Exactly solvable pieces for the spin-1 Heisenberg model on the breathing kagome lattice, J = (1, 1/2)

Spins 1 sit on the infinite breathing kagome lattice. Its 2D cell has three sites (A1 to A3), and A2(1,−1) is A2 shifted by (1,−1) cells. Each cell's six bonds form two symmetry classes:
class 1, J₁ = 1: A1–A2, A1–A3, A2–A3 (making triangles)
class 2, J₂ = 1/2: A1–A2(1,−1), A1–A3(0,−1), A2–A3(−1,0) (making triangles)
H = Σ J Sᵢ·Sⱼ counts each bond once, with ħ = 1. Bound the ground-state energy per site, e.

Let cₖ be the mean of ⟨S·S⟩ over class k. The classes have 1 and 1 bonds per site, so e = c₁ + (1/2)c₂. An operator inequality on a small piece, averaged over its symmetry copies, constrains c₁ and c₂ in any state. Minimizing e under such constraints gives a lower bound. A piece's sites are numbered as listed, and a sum of spins shares its letter with its quantum number.

Single bonds allow −2 ≤ c₁, c₂ ≤ 1, so e ≥ −3, with the optimum c = (−2, −2).

Stars.
(a) On the three-arm star {A1, A2, A3, A3(0,−1)}, K = S₂+S₃+S₄ and T = S₁+K give S₁·K = (1/2)T(T+1) − (1/2)K(K+1) − 1, with minimum −4 at (K, T) = (3, 2) (next −3 at (2, 1), then −2 at (1, 0)). Its bonds 1–2, 1–3 (class 1) and 1–4 (class 2) give 2c₁ + c₂ ≥ −4, which the last optimum's −6 violates.
By (a), e = (1/2)(2c₁ + c₂) ≥ −2, now at c = (−3/2, −1).

Simplices.
(b) On the triangle {A1, A3(0,−1), A2(1,−1)}, T = S₁+S₂+S₃ gives S₁·S₂ + S₁·S₃ + S₂·S₃ = (1/2)T(T+1) − 3, with minimum −3 at T = 0 (next −2 at 1, then 0 at 2). Its three bonds of class 2 give 3c₂ ≥ −3, which the last optimum's −3 just meets.
(c) The triangle {A1, A2, A3} has the levels of (b). Its three bonds of class 1 give 3c₁ ≥ −3, which the last optimum's −9/2 violates.
By (b) and (c), e = (1/6)(3c₂) + (1/3)(3c₁) ≥ −1/2 − 1 = −3/2, now at c = (−1, −1).

Pieces with weighted inner bonds.
(d) On the bow tie {A1, A2, A3, A3(0,−1), A2(1,−1)}, K = S₂+S₃, L = S₄+S₅, M = K+L and T = S₁+M give 2S₁·M + S₄·S₅ + S₂·S₃ = T(T+1) − M(M+1) + (1/2)L(L+1) + (1/2)K(K+1) − 6, with minimum −8 at (K, L, M, T) = (1, 1, 2, 1), (1, 2, 3, 2) and (2, 2, 4, 3) (next −7 at (0, 1, 1, 0) and (0, 2, 2, 1)), up to swapping like groups of sites. Its bonds 1–2, 1–3, 2–3 (class 1) and 1–4, 1–5, 4–5 (class 2), counted with their weights, give 5c₁ + 5c₂ ≥ −8, which the last optimum's −10 violates.
By (c) and (d), e = (1/6)(3c₁) + (1/10)(5c₁ + 5c₂) ≥ −1/2 − 4/5 = −13/10, now at c = (−1, −3/5).

Trial states give upper bounds.
Point the spins in a plane, with A1 at 0°, A2 at 120°, A3 at 240° in every cell. Then c₁ = cos 120° and c₂ = cos 120°, so e ≤ −3/4 = −0.75.
Or isolate the triangle {A1, A2, A3}, repeated in every cell. Rotation-averaged ground states make all other bonds vanish. On {A1, A2, A3}, the levels are those of (b). So e ≤ (−3)/3 = −1.

Each row keeps the pieces above it, except in the last column. Gaps run from the exact fractions above to the −1 of the product of pieces, relative to its magnitude.
pieces added | inequalities kept for these pieces (the strongest for each left side) | e ≥ | gap | e ≥ from these and single bonds
single bonds | 4 | −3.0000 | 200% | −3.0000
stars | 5 | −2.0000 | 100% | −2.0000
simplices | 2 | −1.5000 | 50% | −1.5000
pieces with weighted inner bonds | 22 | −1.3000 | 30% | −1.3000
The last column also rests on:
  4c₁ ≥ −4, from weights 2 (2–3) and 1 (1–2, 1–3) on the triangle {A1, A2, A3}
  for pieces with weighted inner bonds, e = (1/8)(4c₁) + (1/10)(5c₁ + 5c₂) ≥ −1/2 − 4/5 = −13/10
Of the inequalities kept in all rows together, 24 aren't printed above, as no bound in the table needs them.

So −1.3000 ≤ e ≤ −1.0000. The product of pieces, with c = (−1, 0), leaves slack 0 in (c) and 3 in (d). Multiplied by 1/6 and 1/10, that is 0% and 100% of the gap of 3/10. With e ≤ −1, single bonds and the lettered inequalities force −1.000 ≤ c₁ ≤ −0.500; −1.000 ≤ c₂ ≤ 0.000.

Varying J₂ alone needs no new inequality. The bound is then a broken line:
J₂ | optimal c | e ≥
0 to 1 | (−1, −3/5) | −1 − (3/5)J₂
1 to 2 | (−3/5, −1) | −3/5 − J₂